An acceptor in a spherical valence band under uniaxial strain

The Luttinger parameters are γ₁ = 1 and γ₂ = γ₃ = 0.4. With spin-3/2 matrices J, in effective atomic units, H = p² − 0.4(p·J)² − 0.05J_z² − 1/r. Enclose E, the lowest level with F_z = L_z + J_z = 3/2 and even parity, in the 3D continuum.

Bounds are rounded outwards (lower ones down, upper ones up), and each ε up to which W ≥ 0 is proved is rounded down. Gaps and percentages come from the printed numbers.

The bands' inverse masses are 0.2 and 1.8. At p = 0 the states J_z = 3/2, 1/2, −1/2, −3/2 have energies −0.1125, −0.0125, −0.0125 and −0.1125, so the lowest edge is E₀ = −0.1125. The kinetic energy is ½p·Gp for a 12×12 matrix G, whose symmetric choice has eigenvalues −0.6 (×4), 1.4 (×6) and 3 (×2). The momenta commute, so 0.8iε_abc J_c can be added to G_ab for free, which makes them 0.2 (×10) and 5 (×2).

The kinetic energy is at least 0.1p², and the sector's lowest Coulomb level has n = 1, so E ≥ −1/(2·0.2·1²) − 0.1125 ≥ −2.613. From above, the trial function e^(−λr) with nℓ, m, spin = 1s, 0, 3/2 has ⟨H⟩ = 0.5λ² − λ − 0.1125, and λ = 1 gives E ≤ −0.612.

To prove E ≥ ε, show that H − ε has no negative eigenvalue. For a share t of the kinetic energy, write H − ε = [t(p² + λ²)/2 − 1/r] + W. The bracket is diagonal in the Sturmians, which are Coulomb functions with the common exponent λ and ⟨1/r⟩ = 1. Its entries are tλn − 1, with n = radial nodes + ℓ + 1, so only the first few are negative. W is a sum of squares ‖Xψ‖². Projecting each Xψ on a few Sturmians can only lower it, and leaves a finite matrix (Bazley–Fox).

Take t = 0.19, λ = 3.9 and ε = −1.558, so that W = ½p·(G − 0.19)p + diag(0.00055, 0.10055, 0.10055, 0.00055). Drop the last term, which is positive. Let c₁ to c₁₀ be ψ's coefficients on (nℓ, m, spin) = (1s, 0, 3/2), (2s, 0, 3/2), (3s, 0, 3/2), (3d, 2, −1/2), (3d, 1, 1/2), (3d, 0, 3/2), (4s, 0, 3/2), (4d, 2, −1/2), (4d, 1, 1/2), (4d, 0, 3/2). The bracket is nonnegative on all others, and on these it gives
  −0.259c₁² + 0.482c₂² + 1.223c₃² + 1.223c₄² + 1.223c₅² + 1.223c₆² + 1.964c₇² + 1.964c₈² + 1.964c₉² + 1.964c₁₀².
Projected on n ≤ 3, the term in p·(G − t)p adds
  1.422(c₁ + (√2/3)c₂ − (√3/3)c₃ + 1.140c₄ − 1.140c₅ + (80√6/243)c₆ − (1/3)c₇ + 0.4656c₈ − 0.4656c₉ + 0.3292c₁₀)²
  + 1.580(c₂ − (√2/2)c₇ + (80/81)c₈ − (80/81)c₉ + (40√2/81)c₁₀)²
  + 0.04651(c₄ − 0.4969c₅ + 0.3514c₆ + (√6/6)c₈ − 0.2029c₉ + 0.1434c₁₀)²
  + 0.03503(c₅ − 0.2347c₆ + (√6/6)c₉ − 0.09583c₁₀)²
  + 0.02728(c₆ + (√6/6)c₁₀)²
  + 0.03876(c₈ − 0.4969c₉ + 0.3514c₁₀)²
  + 0.02919(c₉ − 0.2347c₁₀)²
  + 0.02274(c₁₀)².
The sum has the diagonal 1.16, 2.38, 1.70, 3.12, 3.12, 2.18, 2.91, 3.86, 3.86, 2.92. Eliminating c₁₀ down to c₁ gives the pivots 2.92, 3.26, 2.76, 2.25, 2.07, 2.23, 1.80, 1.32, 0.970, 0.020. With no negative pivots, E ≥ −1.558.

Now every square is projected on n ≤ N + 1 and ℓ ≤ max ℓ + 1. The upper bound is Rayleigh–Ritz's on n ≤ N, with its own λ, and both are checked in interval arithmetic.
N | max ℓ | functions | λ | t | lower | upper | gap/binding | seconds, given λ
1 | 0 | 1 | 4 | 0.18 | −1.56 | −0.61 | 0.75 | 0.04
2 | 1 | 2 | 3.5 | 0.198 | −1.475 | −0.61 | 0.68 | 0.05
3 | 2 | 6 | 3.5 | 0.198 | −1.405 | −1.320 | 0.067 | 0.04
5 | 4 | 18 | 3.5 | 0.198 | −1.3888 | −1.367 | 0.017 | 0.06
7 | 5 | 34 | 3.5 | 0.198 | −1.3839 | −1.3753 | 0.0068 | 0.05
10 | 6 | 74 | 3.5 | 0.198 | −1.3813 | −1.3783 | 0.0024 | 0.07
14 | 7 | 122 | 3.5 | 0.198 | −1.38015 | −1.37909 | 8.4e-4 | 0.1
20 | 8 | 242 | 3.5 | 0.198 | −1.37965 | −1.37927 | 3.0e-4 | 0.2
28 | 10 | 442 | 3.5 | 0.198 | −1.37945 | −1.379313 | 1.1e-4 | 0.6
36 | 12 | 698 | 3.5 | 0.198 | −1.379386 | −1.379320 | 5.2e-5 | 2
The binding energy obeys 1.266820 ≤ E₀ − E ≤ 1.266886, and relative gaps use its lower end. The earlier lower bounds fall short of the best upper one by 97.4% (heaviest mass) and 14% (the worked projection).

Keeping only the lowest angular momenta, at N = 20 and the same λ, with t searched afresh:
max ℓ | its weight in ψ at N = 36 (uncertified) | lower | upper
0 | 0.7095 | −1.441 | −0.61
2 | 0.2904 | −1.37965 | −1.37918
4 | 2.4e-5 | −1.37965 | −1.37927
6 | 1.8e-9 | −1.37965 | −1.37927

At N = 20 and λ = 3.5, a small t leaves more Sturmians with tλn < 1, and a large t makes W ≥ 0 fail sooner:
t | 1/(tλ) | W ≥ 0 is proved up to ε = | lower
0.02 | 14.3 | −0.235 | none found
0.05 | 5.71 | −0.419 | −1.3836
0.1 | 2.86 | −0.725 | −1.3808
0.19 | 1.50 | −1.277 | −1.37970
0.198 | 1.44 | −1.326 | −1.37965

The best Ritz function's moments (uncertified), with the first trial's in brackets, are ⟨1/r⟩ ≈ 2.58 (1.00), ⟨r⟩ ≈ 0.646 (1.50), ⟨p²⟩ ≈ 11.2 (1.00), ⟨J_z⟩ ≈ 1.16 (1.50) and ⟨J_z²⟩ ≈ 1.80 (2.25).

Other levels, bounded the same way:
sector | level | lower | upper | level − E ≥ | ≤
F_z = 1/2, even | 1 | −1.3272 | −1.3269 | 0.0521 | 0.0525
F_z = 3/2, odd | 1 | −0.6472 | −0.6471 | 0.7321 | 0.7323
F_z = 1/2, odd | 1 | −0.6255 | −0.6253 | 0.7538 | 0.7541

The sector's lowest level of H + gJ_z² is concave in g, and its slope is the mean ⟨J_z²⟩. So the chords between lower bounds at ±g and E ≤ −1.379320 enclose that mean.
g | lower at g | lower at −g | mean ≥ | ≤
0.01 | −1.361449 | −1.397378 | 1.787 | 1.806
0.002 | −1.375795 | −1.382989 | 1.762 | 1.835
0.0002 | −1.379027 | −1.379745 | 1.46 | 2.13